The monomer–dimer gas on the trillium lattice

The infinite trillium lattice has sites A, B, C and D in each cell (r₁,r₂,r₃). The bonds are A–B, A–B(0,1,0), A–C, A–C(0,0,−1), A–D(0,1,−1), A–D(1,1,−1), B–C, B–C(−1,0,0), B–D, B–D(0,0,−1), C–D(1,0,0), C–D(1,1,0) and their translates, where a bare letter means cell 0. Dimers cover bonds, no two sharing a site, with activity z = 1. Bound the pressure p = lim (ln Z)/N per site.

Bounds are rounded outwards (lower ones down, upper ones up). Gaps and percentages come from the printed numbers.

By Heilmann–Lieb the matching polynomial's roots are real, with squares x ≤ 4(6 − 1) = 20. So p is the mean of g(x) = ½ ln(1 + x), whose derivatives alternate in sign. By Godsil, ⟨xᵏ⟩ counts closed walks of length 2k on the tree of self-avoiding paths.

From any site, the paths of 1, 2, … steps number 6, 30, 144, 696, 3330, and the closed walks of 2, 4, … steps 6, 6² + 6×5 = 66, 6³ + 2×6×30 + 6×5² + 144 = 870, then 12546 and 191016.
With four rings of 3 bonds per cell, the mean first departs from that on the tree of all non-reversing paths at k = 3: 876 − 6×4/4 = 870.

For k = 0, 1, …, the moments mₖ = ⟨xᵏ⟩ begin 1, 6, 66, 870, 12546, 191016, 3016326, 48895566. The means of (20 − x)xᵏ begin 14, 54, 450, 4854, 59904, 803994.

A Gauss, Radau or Lobatto rule replaces the spectrum by a few weighted nodes with the same moments up to order K, fixing none, one or both ends of x's range as nodes. The others are the roots of a polynomial that is orthogonal under the weight which vanishes at those ends. The rule integrates a Hermite interpolant of g, whose remainder has one sign, so rules with a node at 0 give lower bounds and the others upper bounds.
K = 1: Lobatto gives (7/10) g(0) + (3/10) g(20), so p ≥ 0.456.
   Gauss gives g(6), so p ≤ 0.973.
K = 2: Radau gives (5/11) g(0) + (6/11) g(11), so p ≥ 0.677.
   Radau gives (98/113) g(27/7) + (15/113) g(20) ≈ 0.6853 + 0.2021, so p ≤ 0.888.
K = 3: Lobatto gives (47/125) g(0) + (486/875) g(25/3) + (12/175) g(20) ≈ 0 + 0.620 + 0.104, so p ≥ 0.724.
   Gauss, from the roots of 5x² − 79x + 144, gives 0.6639 g((79 − √3361)/10) + 0.3361 g((79 + √3361)/10) ≈ 0.376 + 0.452, so p ≤ 0.828.
K = 4: Radau, from the roots of 3x² − 62x + 247, gives (73/247) g(0) + 0.48161 g((31 − 2√55)/3) + 0.222846 g((31 + 2√55)/3) ≈ 0 + 0.4466 + 0.3108, so p ≥ 0.757.
   Radau, from the roots of 141x² − 1819x + 2484, gives 0.5804 g(1.552) + 0.3807 g(11.35) + (219/5626) g(20) ≈ 0.2719 + 0.4785 + 0.0593, so p ≤ 0.810.
K = 5: Lobatto, from the roots of 1656x² − 29181x + 94319, gives 0.2597 g(0) + 0.4446 g(4.264) + 0.2724 g(13.36) + 0.02331 g(20) ≈ 0 + 0.369 + 0.363 + 0.035, so p ≥ 0.767.
   Gauss, from the roots of 584x³ − 14871x² + 92349x − 80688, gives 0.4814 g(1.041) + 0.3622 g(8.160) + 0.1564 g(16.26) ≈ 0.172 + 0.401 + 0.223, so p ≤ 0.796.
K = 6: Radau, from the roots of 13448x³ − 406464x² + 3449711x − 7129309, gives 0.21852 g(0) + 0.38642 g(3.055) + 0.27992 g(10.26) + 0.11514 g(16.91) ≈ 0 + 0.2705 + 0.3389 + 0.1661, so p ≥ 0.775.
   Radau, from the roots of 18842x³ − 421926x² + 2232989x − 1583841, gives 0.4347 g(0.8366) + 0.3498 g(6.817) + 0.2011 g(14.74) + 0.01436 g(20) ≈ 0.132 + 0.360 + 0.277 + 0.022, so p ≤ 0.791.

Gaps are relative to the last row's midpoint, p ≈ 0.783, and K = 9 is skipped.
K | p ≥ | p ≤ | gap/p
6 | 0.775 | 0.791 | 2.0%
7 | 0.7782 | 0.7868 | 1.1%
8 | 0.7805 | 0.7854 | 0.63%
10 | 0.7820 | 0.7837 | 0.22%
11 | 0.78230 | 0.78325 | 0.12%
These rules and 11 exact moments took 2 s. The Mayer series begins 3 − 33/2 + 145 − 6273/4 ≈ −1437, with growing terms. Over a range of z, K = 8 gives:
z | p ≥ | p ≤
1/4 | 0.383045 | 0.383132
1/2 | 0.56373 | 0.56462
1 | 0.7805 | 0.7854
2 | 1.024 | 1.042
4 | 1.287 | 1.329
10 | 1.651 | 1.742

The covered share of the sites is ρ = ⟨zx/(1 + zx)⟩. Its derivatives in x alternate too, and the rules without the top node are Padé approximants. These are the first few.
ρ ≤ 6z/(1 + 6z) ≤ 0.8572
ρ ≥ 6z/(1 + 11z) = 0.5000
ρ ≤ (30z + 144z²)/(5 + 79z + 144z²) ≤ 0.7632
ρ ≥ (18z + 174z²)/(3 + 62z + 247z²) ≥ 0.6153
ρ ≤ (3504z + 50682z² + 80688z³)/(584 + 14871z + 92349z² + 80688z³) ≤ 0.7156
K = 11 gives 0.6768 ≤ ρ ≤ 0.6821. The Bethe approximation, which ignores rings, gives p ≈ 0.7850, and that lies 0.22% of p above the upper bound. As z → ∞, the upper rule for ½⟨ln x⟩ puts the entropy of close-packed dimers at most 0.5236 per site, where the Brègman–Kahn–Lovász bound ln(6!)/12 is 0.5483.